Ground-state bootstrap of a triangle of quartic oscillators with a tail

On the whole of ℝ⁴, with ħ = 1, H = ½(p_x² + p_y² + p_z² + p_w²) + V and
  V = 0.5(x² + y² + z² + w²) + (x⁴ + y⁴ + z⁴ + w⁴) − 2(xy + xz + yz + zw).
Bound the ground energy E₀ on both sides.

Bounds, including derived ones, are rounded outwards (lower ones down, upper ones up). Widths, growth factors and percentages come from the printed numbers.

Expanded, V = x⁴ + y⁴ + z⁴ + w⁴ + 0.5x² − 2xy − 2xz + 0.5y² − 2yz + 0.5z² − 2zw + 0.5w². The ground state is invariant under (x, y, z, w) → (−x, −y, −z, −w) and (x, y) → (y, x). The partial derivatives of V are
  V_x = 4x³ + x − 2y − 2z
  V_y = 4y³ − 2x + y − 2z
  V_z = 4z³ − 2x − 2y + z − 2w
  V_w = 4w³ − 2z + w
Stationarity, ⟨[H, O]⟩ = 0, gives
  O = xp_x: ⟨p_x²⟩ = 4⟨x⁴⟩ + ⟨x²⟩ − 2⟨xy⟩ − 2⟨xz⟩
  O = zp_z: ⟨p_z²⟩ = 4⟨z⁴⟩ − 2⟨xz⟩ − 2⟨yz⟩ + ⟨z²⟩ − 2⟨zw⟩
  O = wp_w: ⟨p_w²⟩ = 4⟨w⁴⟩ − 2⟨zw⟩ + ⟨w²⟩
  O = xp_z − zp_x: −4⟨x³z⟩ + 4⟨xz³⟩ − 2⟨x²⟩ − 2⟨xy⟩ − 2⟨xw⟩ + 2⟨yz⟩ + 2⟨z²⟩ = 0
  O = xp_w − wp_x: −4⟨x³w⟩ + 4⟨xw³⟩ − 2⟨xz⟩ + 2⟨yw⟩ + 2⟨zw⟩ = 0
  O = yp_z − zp_y: −4⟨y³z⟩ + 4⟨yz³⟩ − 2⟨xy⟩ + 2⟨xz⟩ − 2⟨y²⟩ − 2⟨yw⟩ + 2⟨z²⟩ = 0
So E₀ = ⟨ε⟩, with ε = 3x⁴ + 3y⁴ + 3z⁴ + 3w⁴ + x² − 4xy − 4xz + y² − 4yz + z² − 4zw + w².

Every state has ⟨O†O⟩ ≥ 0, and the ground state also has ⟨O†[H, O]⟩ ≥ 0, as O cannot lower its energy. For O = ∂_x + W, with a polynomial W, these are ⟨P⟩ ≥ 0 and ⟨N⟩ ≥ 0, where
  P = xV_x + W² − W_x, N = ½V_xx − 2WV_x + 0.5|∇W|², and likewise in the other variables.

From below:
  O = ∂_x + 1.8x − 0.7y − 0.7z − 0.2w: P₁ = 4x⁴ + 4.24x² − 4.52xy − 4.52xz − 0.72xw + 0.49y² + 0.98yz + 0.28yw + 0.49z² + 0.28zw + 0.04w² − 1.8
  O = ∂_y − 0.7x + 1.8y − 0.7z − 0.2w: P₂ = 4y⁴ + 0.49x² − 4.52xy + 0.98xz + 0.28xw + 4.24y² − 4.52yz − 0.72yw + 0.49z² + 0.28zw + 0.04w² − 1.8
  O = ∂_z − 0.7x − 0.7y + 1.9z − 0.6w: P₃ = 4z⁴ + 0.49x² + 0.98xy − 4.66xz + 0.84xw + 0.49y² − 4.66yz + 0.84yw + 4.61z² − 4.28zw + 0.36w² − 1.9
  O = ∂_w − 0.2x − 0.2y − 0.6z + 1.7w: P₄ = 4w⁴ + 0.04x² + 0.08xy + 0.24xz − 0.68xw + 0.04y² + 0.24yz − 0.68yw + 0.36z² − 4.04zw + 3.89w² − 1.7
  ε − 0.5P₁ − 0.5P₂ − 0.5P₃ − 0.5P₄ = x⁴ + y⁴ + z⁴ + w⁴ − 1.63x² − 0.01xy − 0.02xz + 0.14xw − 1.63y² − 0.02yz + 0.14yw − 1.975z² − 0.12zw − 1.165w² + 3.6
This is 0.6 plus a sum of squares, whose exact Gram matrix has size 11.
Hence E₀ ≥ 0.6.

From above:
  O = ∂_x + 2.8x − 0.1y − 0.3z − 0.1w: N₅ = −22.4x⁴ + 0.8x³y + 2.4x³z + 0.8x³w + 0.4x² + 11.4xy + 11.8xz + 0.2xw − 0.4y² − 1.6yz − 0.4yw − 1.2z² − 0.4zw + 4.475
  O = ∂_y − 0.1x + 2.8y − 0.3z − 0.1w: N₆ = 0.8xy³ − 22.4y⁴ + 2.4y³z + 0.8y³w − 0.4x² + 11.4xy − 1.6xz − 0.4xw + 0.4y² + 11.8yz + 0.2yw − 1.2z² − 0.4zw + 4.475
  O = ∂_z − 0.3x − 0.3y + 2.8z − 0.1w: N₇ = 2.4xz³ + 2.4yz³ − 22.4z⁴ + 0.8z³w − 1.2x² − 2.4xy + 11.8xz − 1.6xw − 1.2y² + 11.8yz − 1.6yw + 0.4z² + 11.4zw − 0.4w² + 4.515
  O = ∂_w − 0.1x − 0.1y − 0.1z + 2.8w: N₈ = 0.8xw³ + 0.8yw³ + 0.8zw³ − 22.4w⁴ − 0.4xz + 0.2xw − 0.4yz + 0.2yw − 0.4z² + 11.4zw + 0.4w² + 4.435
  −ε − 0.18N₅ − 0.18N₆ − 0.17N₇ − 0.18N₈ = 1.032x⁴ − 0.144x³y − 0.432x³z − 0.144x³w − 0.144xy³ − 0.408xz³ − 0.144xw³ + 1.032y⁴ − 0.432y³z − 0.144y³w − 0.408yz³ − 0.144yw³ + 0.808z⁴ − 0.136z³w − 0.144zw³ + 1.032w⁴ − 0.796x² + 0.304xy + 0.23xz + 0.272xw − 0.796y² + 0.23yz + 0.272yw − 0.564z² + 0.154zw − 1.004w² − 3.17685
This is −4.14 plus a sum of squares, whose exact Gram matrix has size 11.
Hence E₀ ≤ 4.14.

Give weight 1 to x, y, z and w and weight 2 to each momentum. Both conditions, for all O up to a total weight, and stationarity, for products of two such O, form a semidefinite program in the moments. Its least and greatest ⟨H⟩ bound E₀, and its duals are checked exactly. The width between the bounds is relative to the zero-point energy, E₀ − min V ≈ 5.23.

constraints | free moments | lower | upper | width | seconds
⟨V⟩ with position moments only | 29 | −2.5132 | none | — | 0.05
weight 2, without ⟨O†[H, O]⟩ ≥ 0 | 26 | 0.98 | none | — | 0.07
weight 2 (19 operators) | 26 | 0.98 | 3.85 | 0.55 | 0.1
weight 3 (55 operators) | 88 | 2.686 | 2.99 | 0.058 | 1
weight 4 (140 operators) | 228 | 2.72011 | 2.778 | 0.011 | 21

Trial states give E₀ ≤ 3.09 (Hartree product) and E₀ ≤ 2.72109 (15 oscillator states a variable). The bootstrap's upper bound passes the first at weight 3.

With constraints left out at weight 3, each bound's distance from the opposite end of the best interval, [2.72011, 2.72109], grows by the factor in brackets:

restriction | lower | upper
no O above weight 2 mixes variables | 2.59 (×3.7) | 3.01 (×1.1)
⟨O†O⟩ only without momenta | 0.16 (×73) | 3.64 (×3.4)
⟨O†[H, O]⟩ ≥ 0 only to weight 2, stationarity kept | 0.98 (×50) | 3.85 (×4.2)
no O of weight 3 acts on x or y | 1.85 (×25) | 3.35 (×2.3)
no O of weight 3 acts on z | 2.26 (×13) | 3.01 (×1.1)

The same constraints bound other means. The further columns are uncertified.

mean of | certified at weight 3 | a loose optimum at weight 2, without ⟨O†[H, O]⟩ ≥ 0 | Hartree product state
x² | [0.32, 0.53] | 0.82 | 0.45
z² | [0.34, 0.61] | 0.96 | 0.51
w² | [0.277, 0.358] | 0.56 | 0.32
xy | [0.12, 0.35] | 0.62 | 0.24
zw | [0.09, 0.26] | 0.50 | 0.16
yw | [0.04, 0.20] | 0.40 | 0.14
x⁴ | [0.30, 0.56] | 0.68 | 0.44
p_x² | [1.00, 1.30] | 0.90 | 1.22

O = x + y + 0.8z + 0.42w − 0.1x³ − 0.16x²y − 0.16xy² − 0.1y³ has zero mean, ⟨O[H, O]⟩ ≤ 1.1327 and ⟨O²⟩ ≥ 1.3488, so E₁ − E₀ ≤ 0.840 (diagonalization gives 0.483). The variance of x is at least 0.32, so the dipole sum rule makes its polarizability at least 4 × 0.32² ≥ 0.409. A Gaussian with variances 0.2, 0.2, 0.19 and 0.23, centred at (0.46, 0.46, 0.53, 0.26), gives E₀ ≤ 3.175, above the best upper bound by 8.7% of the zero-point energy.